A contact force in a linear potential

(a) A particle on the line has H = −d²/dx² − δ(x) + V with V = 9|x| (ħ²/2m = 1). Enclose its lowest energy E₀.
(b) As in (a), with H = −d²/dx² − 3δ(x) + V.
(c) As in (a), with H = −d²/dx² − 6δ(x) + V.

Bounds are rounded outwards (lower ones down, upper ones up). Gaps and percentages come from the rounded numbers as printed.

(a) The ground state is even, so work on x > 0. The energy is ∫(ψ′² + Vψ²) − (1/2)ψ(0)². Completing the square with any W gives ∫((ψ′ + Wψ)² + Uψ²), with U = V + W′ − W², plus a boundary term. The boundary term is (W(0) − 1/2)ψ(0)², so W(0) = 1/2 gives E₀ ≥ inf U.

For W = 1/2, U = 9x − 1/4, and
  U + 1/4 = 9x ≥ 0
so E₀ ≥ −1/4 = −0.25.

With W = 1/2 + ax/(x + 2), inf U is largest near a = 6.66. For W = 1/2 + 53x/(8(x + 2)), U = 9x + 53/(4(x + 2)²) − (57x + 8)²/(64(x + 2)²), and
  (x + 2)²(U − 49/16) = 9x³ − 1141x²/64 + 19x/2 = 9x(x − 1)² + 11x²/64 + x/2 ≥ 0
so E₀ ≥ 49/16 > 3.062.

Upper bound. In this form of the energy a trial state needs no condition at 0. Take ψ = (1 + 8x/3)φ with φ = e^(−3x), so that ψ′/φ = −8x − 1/3. Averaging over the normalized φ², ⟨xⁿ⁺¹⟩/⟨xⁿ⟩ = (n + 1)/6, so ⟨x⟩ = 1/6, ⟨x²⟩ = 1/18 and ⟨x³⟩ = 1/36. Then
  norm = ⟨64x²/9 + 16x/3 + 1⟩ = 32/81 + 8/9 + 1 = 185/81
  kinetic = ⟨64x² + 16x/3 + 1/9⟩ = 32/9 + 8/9 + 1/9 = 41/9
  potential = ⟨64x³ + 48x² + 9x⟩ = 16/9 + 8/3 + 3/2 = 107/18
Also ψ(0)²/∫φ² = 6, so E₀ ≤ (41/9 + 107/18 − 3)/(185/81) = 243/74 < 3.284.

So 3.062 ≤ E₀ ≤ 3.284, a gap of 6.3% of the height above the sum of min V and the bare contact level (3.51). Numerically (uncertified) E₀ ≈ 3.2609. On the same scale the lower bounds −0.250 and 3.062 miss it by 100% and 5.7%, and the upper by 0.66%.

(b) The energy is ∫(ψ′² + Vψ²) − (3/2)ψ(0)². The boundary term is (W(0) − 3/2)ψ(0)², so W(0) = 3/2 gives E₀ ≥ inf U.

For W = 3/2, U = 9x − 9/4, and
  U + 9/4 = 9x ≥ 0
so E₀ ≥ −9/4 = −2.25.

With W = 3/2 + ax/(x + 2), inf U is largest near a = 4.61. For W = 3/2 + 23x/(5(x + 2)), U = 9x + 46/(5(x + 2)²) − (61x + 30)²/(100(x + 2)²), and
  (x + 2)²(U − 1/50) = 9x³ − 123x²/100 − 17x/25 + 3/25 = 9x(x − 1/5)² + (169/75)(x − 3/13)² + 7x²/60 ≥ 0
so E₀ ≥ 1/50 = 0.02.

Upper bound. Take ψ = (1 + 13x/6)φ with φ = e^(−7x/2), so that ψ′/φ = −91x/12 − 4/3. Averaging over the normalized φ², ⟨xⁿ⁺¹⟩/⟨xⁿ⟩ = (n + 1)/7, so ⟨x⟩ = 1/7, ⟨x²⟩ = 2/49 and ⟨x³⟩ = 6/343. Then
  norm = ⟨169x²/36 + 13x/3 + 1⟩ = 169/882 + 13/21 + 1 = 1597/882
  kinetic = ⟨8281x²/144 + 182x/9 + 16/9⟩ = 169/72 + 26/9 + 16/9 = 505/72
  potential = ⟨169x³/4 + 39x² + 9x⟩ = 507/686 + 78/49 + 9/7 = 2481/686
Also ψ(0)²/∫φ² = 7, so E₀ ≤ (505/72 + 2481/686 − 21/2)/(1597/882) = 3223/44716 < 0.0721.

So 0.0200 ≤ E₀ ≤ 0.0721, a gap of 2.3% of the height above the sum of min V and the bare contact level (2.31). Numerically (uncertified) E₀ ≈ 0.06400. On the same scale the lower bounds −2.2500 and 0.0200 miss it by 100% and 1.9%, and the upper by 0.35%.

(c) The energy is ∫(ψ′² + Vψ²) − 3ψ(0)². The boundary term is (W(0) − 3)ψ(0)², so W(0) = 3 gives E₀ ≥ inf U.

For W = 3, U = 9x − 9, and
  U + 9 = 9x ≥ 0
so E₀ ≥ −9.

With W = 3 + ax/(x + 2), inf U is largest near a = 2.83. For W = 3 + 11x/(4(x + 2)), U = 9x + 11/(2(x + 2)²) − (23x + 24)²/(16(x + 2)²), and
  (x + 2)²(U + 383/50) = 9x³ + 4239x²/400 − 59x/25 + 7/50 = (3481/350)(x − 7/59)² + 9x³ + 73x²/112 ≥ 0
so E₀ ≥ −383/50 = −7.66.

With W = 3 + ax/(x + 5), inf U is largest near a = 7.02. For W = 3 + 281x/(40(x + 5)), U = 9x + 281/(8(x + 5)²) − (401x + 600)²/(1600(x + 5)²), and
  (x + 5)²(U + 15191/2000) = 9x³ − 23241x²/8000 + 41x/200 + 1/80 = 9x(x − 1/6)² + (81/2000)(x − 5/9)² + 87x²/1600 ≥ 0
so E₀ ≥ −15191/2000 = −7.5955.

Upper bound. Take ψ = (1 + 7x/5)φ with φ = e^(−22x/5), so that ψ′/φ = −154x/25 − 3. Averaging over the normalized φ², ⟨xⁿ⁺¹⟩/⟨xⁿ⟩ = 5(n + 1)/44, so ⟨x⟩ = 5/44, ⟨x²⟩ = 25/968 and ⟨x³⟩ = 375/42592. Then
  norm = ⟨49x²/25 + 14x/5 + 1⟩ = 49/968 + 7/22 + 1 = 1325/968
  kinetic = ⟨23716x²/625 + 924x/25 + 9⟩ = 49/50 + 21/5 + 9 = 709/50
  potential = ⟨441x³/25 + 126x²/5 + 9x⟩ = 6615/42592 + 315/484 + 45/44 = 77895/42592
Also ψ(0)²/∫φ² = 44/5, so E₀ ≤ (709/50 + 77895/42592 − 132/5)/(1325/968) < −7.5914.

So −7.5955 ≤ E₀ ≤ −7.5914, a gap of 0.29% of the height above the sum of min V and the bare contact level (1.41). Numerically (uncertified) E₀ ≈ −7.59303. On the same scale the lower bounds −9.0000, −7.6600 and −7.5955 miss it by 100%, 4.7% and 0.18%, and the upper by 0.12%.